Electron capture from Li²⁺ (n = 4) into B⁴⁺ (n = 6)

An electron in ℝ³ has H = −½Δ − 5/r_A − 3/r_B in atomic units, with A and B fixed R apart. In ξ = (r_A+r_B)/R and η = (r_B−r_A)/R, the level 6gδ of BLi⁷⁺ has axial angular momentum m = 2, one node in ξ and 2 nodes in η, and 7hδ has one more in η (the names are those of the united atom). How close do their energies E come for 15 ≤ R ≤ 25?

Bounds are rounded outwards (lower ones down, upper ones up). Percentages and the tables' bounds on the gap come from the printed numbers.

A's n = 6 parabolic state with n₁ = 1, n₂ = 2 has E ≈ −25/72 − 3/R − 27/(5R²) + 1566/(25R³), and B's n = 4 state with n₂ = 0 has E ≈ −9/32 − 5/R + 10/R² + 40/R³. To order 1/R these uncertified curves meet at 2/(19/288) = 30.3, and with all their terms at 19.0. Their combinations have 2 + 0 = 2 or 3 nodes in η.

With E = −2p²/R², 2r_Ar_B(H−E) is the sum of X = −∂(ξ²−1)∂ + 4/(ξ²−1) + p²(ξ²−1) − 8Rξ on ξ > 1 and Y = −∂(1−η²)∂ + 4/(1−η²) + p²(1−η²) − 2Rη on |η| < 1. Both levels use X's second eigenvalue α, with Y's third or fourth β. Those never coincide, so 6gδ and 7hδ can't cross. As α + β grows with p and vanishes at a level, the level is above a trial energy exactly when α + β > 0 there. On Laguerre and Legendre series, X and Y are diagonal plus a sum of squares. Dropping the squares beyond a cut gives exact floors under α and β, and zeroing the coefficients beyond it gives ceilings.
At R = 20.9 and p = 10.44, 6gδ has α ≤ −93.75 and β ≤ 93.66, so α + β ≤ −0.09, and 7hδ has α ≥ −93.76 and β ≥ 93.88, so α + β ≥ 0.12. In Y, 109.0(1−η²) − 41.80η crests at η = −0.19 with the value 113.0, 19.3 above 6gδ's β ≈ 93.7, so the electron has to tunnel from B to A.

At 20.9, cuts at N Laguerre and L Legendre terms give:
N | L | 6gδ | 7hδ | apart by at least | time
3 | 9 | [−0.546, −0.497] | [−0.533, −0.484] | overlap | 7 ms
4 | 11 | [−0.519, −0.498] | [−0.500, −0.496] | overlap | 8 ms
4 | 13 | [−0.5004, −0.4993] | [−0.4990, −0.4984] | 0.0003 | 7 ms
4 | 15 | [−0.49960, −0.49941] | [−0.49871, −0.49851] | 0.0007 | 8 ms
5 | 15 | [−0.499461, −0.499440] | [−0.498558, −0.498544] | 0.000882 | 8 ms
5 | 17 | [−0.499444, −0.499441] | [−0.498547, −0.498545] | 0.000894 | 9 ms

From 15 to 25 the two trade places. The last column has each one's probability (uncertified) of being on B's side of the crest in Y's potential.
R | 6gδ | 7hδ | gap ≤ | on B
15 | [−0.580, −0.579] | [−0.561, −0.560] | 0.020 | 0.82, 0.21
20.3 | [−0.5052, −0.5051] | [−0.5036, −0.5035] | 0.0017 | 0.81, 0.19
20.7 | [−0.50124, −0.50123] | [−0.50025, −0.50024] | 0.0010 | 0.59, 0.42
20.9 | [−0.4994422, −0.4994421] | [−0.4985457, −0.4985456] | 0.000897 | 0.38, 0.62
21.1 | [−0.49778, −0.49777] | [−0.49679, −0.49678] | 0.0010 | 0.19, 0.81
21.5 | [−0.4948, −0.4947] | [−0.4932, −0.4931] | 0.0017 | 0.05, 0.95
25 | [−0.4732, −0.4731] | [−0.4657, −0.4656] | 0.0076 | <0.01, >0.99

A table says nothing between its rows, but the product RE falls as R grows, by the virial theorem. So on a stretch [x, y] the gap is at least (y × 7hδ's floor at y − x × 6gδ's ceiling at x)/y. For instance,
on [24.6, 25], (24.6×0.4752 − 25×0.4657)/25 ≥ 0.00189;
on [24.24, 24.6], (24.24×0.4772 − 24.6×0.4685)/24.6 ≥ 0.00171;
on [23.92, 24.24], (23.92×0.479 − 24.24×0.471)/24.24 ≥ 0.00167;
on [20.914, 20.934], (20.914×0.49932 − 20.934×0.49826)/20.934 ≥ 0.000582;
on [20.894, 20.914], (20.894×0.49949 − 20.914×0.49843)/20.914 ≥ 0.000582;
on [20.874, 20.894], (20.874×0.49966 − 20.894×0.4986)/20.894 ≥ 0.000581;
on [15.6, 16.15], (15.6×0.568 − 16.15×0.546)/16.15 ≥ 0.00265;
on [15, 15.6], (15×0.579 − 15.6×0.553)/15.6 ≥ 0.00373.
85 stretches prove a gap of at least 0.000500, 174 stretches (2.8 s) prove 0.000820, and 345 stretches (4.9 s) prove 0.000880. So the least gap is in [0.000880, 0.000897], which fixes it to 1.9%; its top end is 0.32% of Li²⁺'s n = 4 binding energy.